Temple and Lehmann bounds for a double Gaussian well in the s wave

In the continuum in three dimensions, H = −∇² + V(r) (ħ = 1, mass ½), with V(r) = −15e^(−r²) − 30e^(−4r²). Bound the lowest level E with ℓ = 0, using N-term polynomials in r times r e^(−3r) or in r² times r e^(−3.5r²) as reduced radial functions. Errors are relative to the binding energy.

Bounds are rounded outwards (lower ones down, upper ones up), and Temple's parameter ρ is rounded down. Errors and the gap come from the printed numbers.

Temple's bound, E ≥ ⟨H⟩ − σ²/(ρ − ⟨H⟩) with σ² = ⟨H²⟩ − ⟨H⟩², follows from (H − E)(H − ρ) ≥ 0. It needs a ρ above ⟨H⟩ and no higher than the rest of this sector's spectrum. Interval arithmetic shows V ≥ −0.79 − 0.028611/sinh²(1.7r) − 43.686396 sech²(1.7r). That Pöschl–Teller potential, a constant plus α²s(s − 1)/sinh²(αr) − α²b(b + 1) sech²(αr) with α = 1.7, s = 0.99 and b = 3.42, adds −α²(b − s − 2n)² to that constant for n nodes. It therefore has its second level at −0.79 − (1.7·0.43)² ≈ −1.32, so take ρ = −1.4. For reference, node counting gives −17.2479608 < E < −17.2479607. The tables give the N-term Ritz upper bound, that state's variance and Temple bound, and Lehmann's lower bound. Brackets give errors from the middle of the node count's interval.

For u = r e^(−3r), Hu/u = 6/r − 9 − 15e^(−r²) − 30e^(−4r²). ⟨1/r⟩ = 3, ⟨e^(−r²)⟩ ≈ 0.760167 and ⟨e^(−4r²)⟩ ≈ 0.455538, so ⟨H⟩ ≈ −16.0686. The square is 36/r² − 108/r + 81 − 180e^(−r²)/r + 270e^(−r²) + 225e^(−2r²) − 360e^(−4r²)/r + 540e^(−4r²) + 900e^(−5r²) + 900e^(−8r²), so ⟨H²⟩ ≈ 648.00 − 324.00 + 81.00 − 468.37 + 205.24 + 139.43 − 704.73 + 245.99 + 362.25 + 267.91 ≈ 452.7 and σ² ≈ 194.5. Temple subtracts 194.5/14.67 ≈ 13.26.
With u normalized and ru added, the matrices of 1, H and H² are S ≈ [[1, 0.5], [0.5, 0.333333]], H ≈ [[−16.0686, −7.75566], [−7.75566, −3.43439]] and G ≈ [[452.716, 78.2846], [78.2846, 76.0553]]. From the unrounded entries, Ritz's equation is λ² + 12.4193λ − 59.5718 ≈ 0. Lehmann's bound, the best Temple bound in the span, is the root below ρ of det(G − ρH − λ(H − ρS)), here λ² − 219.266λ − 4176.96 ≈ 0.
N | Ritz | its σ² | its Temple bound | Lehmann
1 | −16.0 (7.2%) | 195 | −29.4 (70%) | −29.4 (70%)
2 | −16.1 (6.7%) | 245 | −32.8 (90%) | −17.64 (2.3%)
3 | −16.77 (2.8%) | 60.6 | −20.8 (21%) | −17.61 (2.1%)
4 | −17.159 (0.52%) | 5.08 | −17.49 (1.4%) | −17.42 (1.0%)
6 | −17.230 (0.10%) | 15.6 | −18.22 (5.6%) | −17.37 (0.71%)
8 | −17.2419 (0.035%) | 2.69 | −17.42 (1.0%) | −17.264 (0.093%)
At N = 8 (2.5 s), the Ritz state's innermost 1% of probability carries 78% of σ², and its outermost 1% carries 3%.

For u = r e^(−3.5r²), Hu/u = 21 − 49r² − 15e^(−r²) − 30e^(−4r²). ⟨r²⟩ = 3/14 ≈ 0.214286, ⟨e^(−r²)⟩ = 7√14/32 ≈ 0.818488 and ⟨e^(−4r²)⟩ = 7√77/121 ≈ 0.507643, so ⟨H⟩ ≈ −17.0066. The square is 441 − 2058r² + 2401r⁴ − 630e^(−r²) + 1470r²e^(−r²) + 225e^(−2r²) − 1260e^(−4r²) + 2940r²e^(−4r²) + 900e^(−5r²) + 900e^(−8r²), so ⟨H²⟩ ≈ 441.000 − 441.000 + 183.750 − 515.647 + 225.596 + 154.335 − 639.630 + 203.519 + 400.975 + 286.915 ≈ 299.813 and σ² ≈ 10.589. Temple subtracts 10.589/15.607 ≈ 0.6785.
Adding r²u gives S ≈ [[1, 0.214286], [0.214286, 0.0765306]], H ≈ [[−17.0066, −3.62872], [−3.62872, −0.60207]] and G ≈ [[299.813, 66.6932], [66.6932, 17.7838]]. From the unrounded entries, Ritz's equation is λ² + 11.3821λ − 95.6618 ≈ 0. Lehmann's is λ² + 2.73923λ − 262.074 ≈ 0.
N | Ritz | its σ² | its Temple bound | Lehmann
1 | −17.006 (1.4%) | 10.6 | −17.69 (2.6%) | −17.69 (2.6%)
2 | −17.006 (1.4%) | 10.5 | −17.68 (2.5%) | −17.62 (2.2%)
3 | −17.2383 (0.056%) | 0.652 | −17.280 (0.19%) | −17.279 (0.18%)
4 | −17.2383 (0.056%) | 0.6763 | −17.282 (0.20%) | −17.267 (0.11%)
6 | −17.24735 (0.0035%) | 0.0545 | −17.2508 (0.016%) | −17.2494 (0.0083%)
8 | −17.247906 (0.00032%) | 0.00548 | −17.24826 (0.0017%) | −17.24810 (0.00081%)
At N = 8 (0.1 s), the Ritz state's innermost 1% of probability carries 5% of σ², and its outermost 1% carries 44%. The node count's ρ = −1 would take Lehmann's bound to −17.24807 (0.00063%).

With ρ = −1.4, the tables give at best −17.24810 ≤ E ≤ −17.247906, a gap of 0.0011%.